Order of two Bloch levels at Γ in a simple cubic lattice with space group Pm3̄m

A particle in the infinite continuum has H = −∇² + V, with

V = 0.1 C₁ + 0.05 C₂
C₁ = cos x + cos y + cos z
C₂ = cos(x + y) + cos(x − y) + cyclic

Lengths are in units of a/2π and energies of (2πħ/a)²/2m, for a cube of side a. Reciprocal vectors G = (h, j, l) have integer entries, and |G|² = h² + j² + l².

At Bloch vector k = (0, 0, 0), sector A is even under (x, y, z) → (x, y, −z) and (x, −y, z), and odd under (−y, −x, z). Sector B is even under (x, −y, z) and (x, −z, −y), and odd under (−x, y, z). Bound their lowest levels, E_A and E_B, and Δ = E_B − E_A. “+ cyclic” adds the two images, under x → y → z → x, of all the terms before it in its sum.

Bounds are rounded outwards (lower ones down, upper ones up). Percentages, and bounds on Δ for this V, come from the printed numbers.

Term by term V ≥ −(0.1×3 + 0.05×6) = −0.6, and subdividing the cell proves V ≥ v = −0.201.

Sector A has symmetrized waves of kinetic energy 1, 2, 4, …, of which eight are needed.

function | kinetic energy t | mean square
f₁ = cos x − cos y | 1 | 1
f₂ = cos x cos z − cos y cos z | 2 | 1/2
f₃ = cos 2x − cos 2y | 4 | 1
f₄ = cos 2x cos y − cos x cos 2y | 5 | 1/2
f₅ = cos 2x cos z − cos 2y cos z | 5 | 1/2
f₆ = cos x cos 2z − cos y cos 2z | 5 | 1/2
f₇ = cos 2x cos y cos z − cos x cos 2y cos z | 6 | 1/4
f₈ = cos 2x cos 2z − cos 2y cos 2z | 8 | 1/2

C₁f₁ = f₂ + (1/2) f₃
C₂f₁ = −f₁ + f₄ + f₅
Vf₁ = −0.05 f₁ + 0.1 f₂ + 0.05 f₃ + 0.05 f₄ + 0.05 f₅
C₁f₂ = (1/2) f₁ + (1/2) f₅ + (1/2) f₆
C₂f₂ = −f₂ + (1/2) f₃ + f₇ + (1/2) f₈
Vf₂ = 0.05 f₁ − 0.05 f₂ + 0.025 f₃ + 0.05 f₅ + 0.05 f₆ + 0.05 f₇ + 0.025 f₈

So f₁ has energy θ = 1 − 0.05 = 0.95, and squared couplings (after normalization) w₂ = 0.1²/2 = 0.005, w₃ = 0.05² = 0.0025, w₄ = 0.05²/2 = 0.00125 and w₅ = 0.05²/2 = 0.00125. Orthogonal to f₁ and f₂, H ≥ t + v ≥ 4 − 0.201 = 3.799. So E = 0.9436 is a lower bound if the Schur complement of H − E on f₁ and f₂ is nonnegative. Each other function lowers that by at most the product of its couplings over t + v − E, which leaves [[a, b], [b, c]], with
a = 0.0064 − 0.0025/2.8554 − 0.0025/3.8554 ≥ 0.00487
c = 0.5032 − 0.000625/2.8554 − 0.0025/3.8554 − 0.000625/4.8554 − 0.0003125/6.8554 ≥ 0.50215
|b| = |0.05 − 0.00125/2.8554 − 0.00125/3.8554| ≤ 0.04924
As a > 0 and ac ≥ b², E_A ≥ 0.9436. From above, f₁ + u f₂ has energy (0.95 + 0.1 u + 0.975 u²)/(1 + 0.5 u²), and u = −0.1 gives E_A ≤ 0.9451.

Sector B starts at t = 1, 2, 3, …, of which nine are needed.

function | t | mean square
g₁ = sin x | 1 | 1/2
g₂ = sin x cos y + sin x cos z | 2 | 1/2
g₃ = sin x cos y cos z | 3 | 1/8
g₄ = sin 2x | 4 | 1/2
g₅ = sin 2x cos y + sin 2x cos z | 5 | 1/2
g₆ = sin x cos 2y + sin x cos 2z | 5 | 1/2
g₇ = sin 2x cos y cos z | 6 | 1/8
g₈ = sin x cos 2y cos z + sin x cos y cos 2z | 6 | 1/4
g₉ = sin 2x cos 2y + sin 2x cos 2z | 8 | 1/2

C₁g₁ = g₂ + (1/2) g₄
C₂g₁ = 2 g₃ + g₅
Vg₁ = 0.1 g₂ + 0.1 g₃ + 0.05 g₄ + 0.05 g₅
C₁g₂ = g₁ + 2 g₃ + (1/2) g₅ + (1/2) g₆
C₂g₂ = g₂ + g₄ + 2 g₇ + g₈ + (1/2) g₉
Vg₂ = 0.1 g₁ + 0.05 g₂ + 0.2 g₃ + 0.05 g₄ + 0.05 g₅ + 0.05 g₆ + 0.1 g₇ + 0.05 g₈ + 0.025 g₉

Here θ = 1, and w₂ = 0.1² = 0.01, w₃ = 0.1²/4 = 0.0025, w₄ = 0.05² = 0.0025 and w₅ = 0.05² = 0.0025. Keeping g₁ and g₂, with E = 0.9883 below 3 − 0.201:
a = 0.0117 − 0.0025/1.8107 − 0.0025/2.8107 − 0.0025/3.8107 ≥ 0.00877
c = 1.0617 − 0.01/1.8107 − 0.0025/2.8107 − 0.005/3.8107 − 0.00375/4.8107 − 0.000625/6.8107 ≥ 1.0531
|b| = |0.1 − 0.005/1.8107 − 0.0025/2.8107 − 0.0025/3.8107| ≤ 0.0957
As a > 0 and ac ≥ b², E_B ≥ 0.9883. From above, g₁ + u g₂ has energy (1 + 0.2 u + 2.05 u²)/(1 + u²), and u = −0.094 gives E_B ≤ 0.9906.

So far 0.0432 ≤ Δ ≤ 0.047, which already puts A lower. Now let P project on a sector's n functions of least kinetic energy, listed above or not. Ritz's upper bound ignores the rest. Schur's lower bound keeps the couplings to them, but lowers V to −0.201 among them. Aronszajn's lowers W = V + 0.201 ≥ 0 to WP(PWP)⁻¹PW, and also bounds the second level, which Temple's inequality needs.

sector | n | Ritz (upper) | Schur | Aronszajn | Temple | (upper − best lower)/splitting | time
A | 1 | 0.9500 | 0.9426 | 0.9429 | 0.9387 | 16% | 5 ms
A | 3 | 0.94429 | 0.94373 | 0.94374 | 0.94216 | 1.2% | 4 ms
A | 7 | 0.9437662 | 0.9437651 | 0.9437651 | 0.9437583 | 0.0025% | 4 ms
A | 17 | 0.94376519 | 0.94376518 | 0.94376518 | 0.94376518 | 2.2×10⁻⁵% | 6 ms
B | 1 | 1.000 | 0.984 | 0.985 | 0.979 | 33% | 5 ms
B | 3 | 0.9898 | 0.9884 | 0.9884 | 0.9858 | 3.1% | 5 ms
B | 8 | 0.9885944 | 0.9885928 | 0.9885928 | 0.9885838 | 0.0036% | 5 ms
B | 19 | 0.98859292 | 0.98859291 | 0.98859291 | 0.98859290 | 2.2×10⁻⁵% | 6 ms

Hence 0.04482772 ≤ Δ ≤ 0.04482774, and A is lower. Among all the levels at this k (uncertified), E_A is shared by bands 2 and 3 and E_B is shared by bands 4 to 6.

First-order perturbation theory gives Δ = 0.05. Second order gives 0.95 − 0.005/1 − 0.0025/3 − 0.0025/4 ≈ 0.94354 for A, which is provably too low, by about 0.50% of |Δ|. For B it gives 1 − 0.01/1 − 0.0025/2 − 0.0025/3 − 0.0025/4 ≈ 0.98729, which is provably too low, by about 2.9% of |Δ|.

With λV in place of V, the two unrounded second-order sums predict Δ ≈ 0.05 λ − 0.00625 λ².

λ | predicted | certified Δ
−1 | −0.0563 | [−0.0575, −0.0574]
0.25 | 0.0121 | [0.0121, 0.0122]
0.5 | 0.0234 | [0.0235, 0.0236]
1 | 0.0438 | [0.0448, 0.0449]
2 | 0.0750 | [0.0829, 0.0830]
4 | 0.100 | [0.152, 0.153]